A moment bootstrap for the t–J model on the Kekulé honeycomb lattice at n = 11/12

Spin-½ electrons move on an infinite two-dimensional lattice with sites A, B, C, D, E and F in each cell, and the operators c are projected so that no site is doubly occupied. Each cell's bonds, with the far end's cell offset in brackets, are of two types:
  α (in hexagons): A–B, A–F, B–C, C–D, D–E, E–F, with t = 1, J = 1
  β (between hexagons): A–D(1,0), B–E(0,1), F–C(1,−1), with t = 0.5, J = 0.25
Each site has three bonds.

  H = Σ_bonds [−t T_ij + J(S_i·S_j − (1/4) n_i n_j)],

with T_ij = Σ_σ (c†_iσ c_jσ + h.c.), n_i = n_i↑ + n_i↓ and S_i the spin at i. There are n = 11/12 electrons per site, or 11/2 per cell, and e is the ground-state energy per site. Which families of operators raise the lower bound on e most?

Bounds on e are rounded outwards (lower ones down, upper ones up). Gaps and percentages come from the rounded bounds.

For any operators O_a, the matrix ⟨O_a† O_b⟩ is positive semidefinite. The expectation values (moments) of a ground state averaged over the symmetries of H obey this. So the least energy of all symmetric moments that do, and that have the given density, is a lower bound, which a sum of squares certifies. Sites are named by position, so B10 is site B of cell (1,0). The equation of motion
  [c↑(A00), H] = −[c↑(B00) + c↑(F00)] − 0.5 c↑(D10) − 0.25 [n(B00) + n(F00)] c↑(A00) + 0.5([S(B00) + S(F00)]·σ c(A00))↑ + 0.5 n(A00) [c↑(B00) + c↑(F00)] − (S(A00)·σ [c(B00) + c(F00)])↑ − 0.0625 n(D10) c↑(A00) + 0.125(S(D10)·σ c(A00))↑ + 0.25 n(A00) c↑(D10) − 0.5(S(A00)·σ c(D10))↑
suggests which O to try, with σ the Pauli matrices.

Positive density matrices on single bonds, kept throughout, give e ≥ −1.1459. At that optimum the amplitudes g = ⟨c†_i↑ c_j↑⟩ around a site have Σg² = 3 × 0.042² ≈ 0.005, within Pauli's limit ⟨n↑⟩(1 − ⟨n↑⟩) = 0.458 × 0.542 ≈ 0.248. Operators are taken from windows: those of radius 0 to 3, counted in bonds, around the sites A00 D10 hold 2, 6, 14 and 24 sites. Taking as O every c_i and c†_i in the largest window gains nothing at this precision. That optimum has Σg² = 3 × 0.042² ≈ 0.005. The site is empty, spin up or spin down with probabilities 0.083, 0.4585 and 0.4585, and Cauchy–Schwarz limits Σg² to 0.083 × 0.4585 ≈ 0.038.

Upper bounds come from trial states. Uncorrelated sites, filled at random, have energy −121/512. A Fermi sea with one fixed spin direction on each site in a doubled cell (a net spin of 0.04 per site, densities that differ by up to 0.61 on equivalent sites) gives e ≤ −0.5692. Separate strips holding 8/9 of the bonds, in matrix-product states of bond dimension 120, give e ≤ −0.7791. A gap is the distance from a lower bound to −0.7791, relative to the energy −121/512 + 0.7791 ≈ 0.5428 gained over the uncorrelated sites.

Each round now tries every remaining family and keeps the best. One-site operators fill the window of radius 3, and the others that of radius 2, which has 15 bonds. Here a pair i, j is a bond; a triple i, j, k is any three connected sites; l is two bonds from i; ñ_i = n_i − 2/3. Adjoints and all spin components are included. The 5-site ρ is the density matrix of the sites A00 B00 C00 D00 E01. A ground state also has ⟨[H, O]⟩ = 0, which is tried for number-conserving O of low degree whose equation needs no new moments. Trials above a size limit were skipped. Each entry is the rise of the rounded lower bound, in percent of the distance 0.3668 from −1.1459 to the upper bound, and 0 stands for anything under 0.05.
family | new moments at first | round 1 | round 2 | round 3 | round 4 | round 5 | round 6
{n_i, S_i, c†_i c_j} | 206 | 5.1 | 1.4 | kept | kept | kept | kept
c_i c_j | 42 | 0 | 0 | 0 | 0 | 0 | 0
ñ_i c_j | 137 | 0 | 0 | 0 | 0 | 0.1 | not tried
S_i c_j | 201 | 70.3 | 0.9 | 0.7 | 0.3 | kept | kept
S_i S_j | 61 | 59.7 | 0 | 2.1 | kept | kept | kept
ñ_i ñ_j c_k | 587 | 0 | 0 | 0 | 0 | not tried | not tried
c_i c_j c_k | 267 | 0 | 0 | 0 | 0 | 0 | not tried
ñ_i c_l | 304 | 0 | 0 | 0 | 0 | 0 | not tried
S_i c_l | 482 | 0 | 0.1 | 0.4 | 0.1 | not tried | not tried
S_i S_l | 157 | 0 | 0 | 1.6 | 0.2 | 0.2 | kept
5-site ρ | 510 | 80.5 | kept | kept | kept | kept | kept
⟨[H, O]⟩ = 0 | 0 | no equations | 0.1 | 0.1 | 0.1 | 0.2 | 0.1
Once {n_i, S_i, c†_i c_j} is in, the gain from S_i S_j grows from 0% to 2.1%. Once {n_i, S_i, c†_i c_j} is in, the gain from S_i S_l grows from 0% to 1.6%. Most of what S_i c_j offered in round 1 is also supplied by 5-site ρ. Most of what S_i S_j offered in round 1 is also supplied by 5-site ρ.

In the ladder each row adds to those above it. The last columns are some uncertified means at one optimum. Sums and limits use their unrounded values.
added | moments | largest matrix | seconds for this solve alone | lower bound | gap | T_ij on α | S_i·S_j on α | T_ij on β | S_i·S_j on β | Σg² | its Cauchy–Schwarz limit
bonds only | 7 | 2 | <0.1 | −1.1459 | 68% | 0.167 | −0.625 | 0.167 | −0.625 | 0.005 | 0.038
c_i | 34 | 24 | <0.1 | −1.1459 | 68% | 0.167 | −0.625 | 0.167 | −0.625 | 0.005 | 0.038
5-site ρ | 544 | 30 | 0.4 | −0.8508 | 13% | 0.159 | −0.403 | 0.139 | −0.155 | 0.004 | 0.038
{n_i, S_i, c†_i c_j} | 718 | 55 | 0.6 | −0.8455 | 12% | 0.158 | −0.389 | 0.146 | −0.218 | 0.004 | 0.038
S_i S_j | 849 | 70 | 1 | −0.8378 | 11% | 0.160 | −0.383 | 0.150 | −0.182 | 0.005 | 0.038
S_i c_j | 1019 | 70 | 2 | −0.8367 | 11% | 0.160 | −0.382 | 0.150 | −0.181 | 0.005 | 0.038
S_i S_l | 1406 | 94 | 2 | −0.8361 | 11% | 0.160 | −0.382 | 0.150 | −0.176 | 0.005 | 0.038
⟨[H, O]⟩ = 0 | 1406 | 94 | 2 | −0.8356 | 10% | 0.158 | −0.383 | 0.153 | −0.177 | 0.005 | 0.038
A spin with three neighbours has Σ_j S_i·S_j ≥ −1.25. In the row 'c_i', a site holds a spin with probability 0.917, which allows −1.146, yet the sum is −1.875. The later rows respect this to 0.01.

From the bound −0.8356 after round 6, leaving out 5-site ρ costs 0.0130; {n_i, S_i, c†_i c_j} costs 0.0112; c_i costs 0.0033; S_i S_j costs 0.0022; S_i c_j costs 0.0010; S_i S_l costs 0.0005; ⟨[H, O]⟩ = 0 costs 0.0005.

The gap 0.0565 of the best bound splits among the terms of H by the difference of their uncertified means:
term | coefficient per site | mean in the bound | in the best trial state | part of the gap
T_ij on α bonds | −1 | 0.1579 | 0.1409 | 0.0170
S_i·S_j on α bonds | 1 | −0.3830 | −0.3772 | 0.0058
n_i n_j on α bonds | −0.25 | 0.8333 | 0.8368 | −0.0009
T_ij on β bonds | −0.25 | 0.1527 | 0.0840 | 0.0172
S_i·S_j on β bonds | 0.125 | −0.1766 | −0.0379 | 0.0173
n_i n_j on β bonds | −1/32 | 0.8333 | 0.8372 | −0.0001
These approximate parts add up to 0.0563.

Result: −0.8356 ≤ e ≤ −0.7791, a gap of 10%. The best mean-field energy found, −0.5692, is too high by 0.2099 to 0.2664.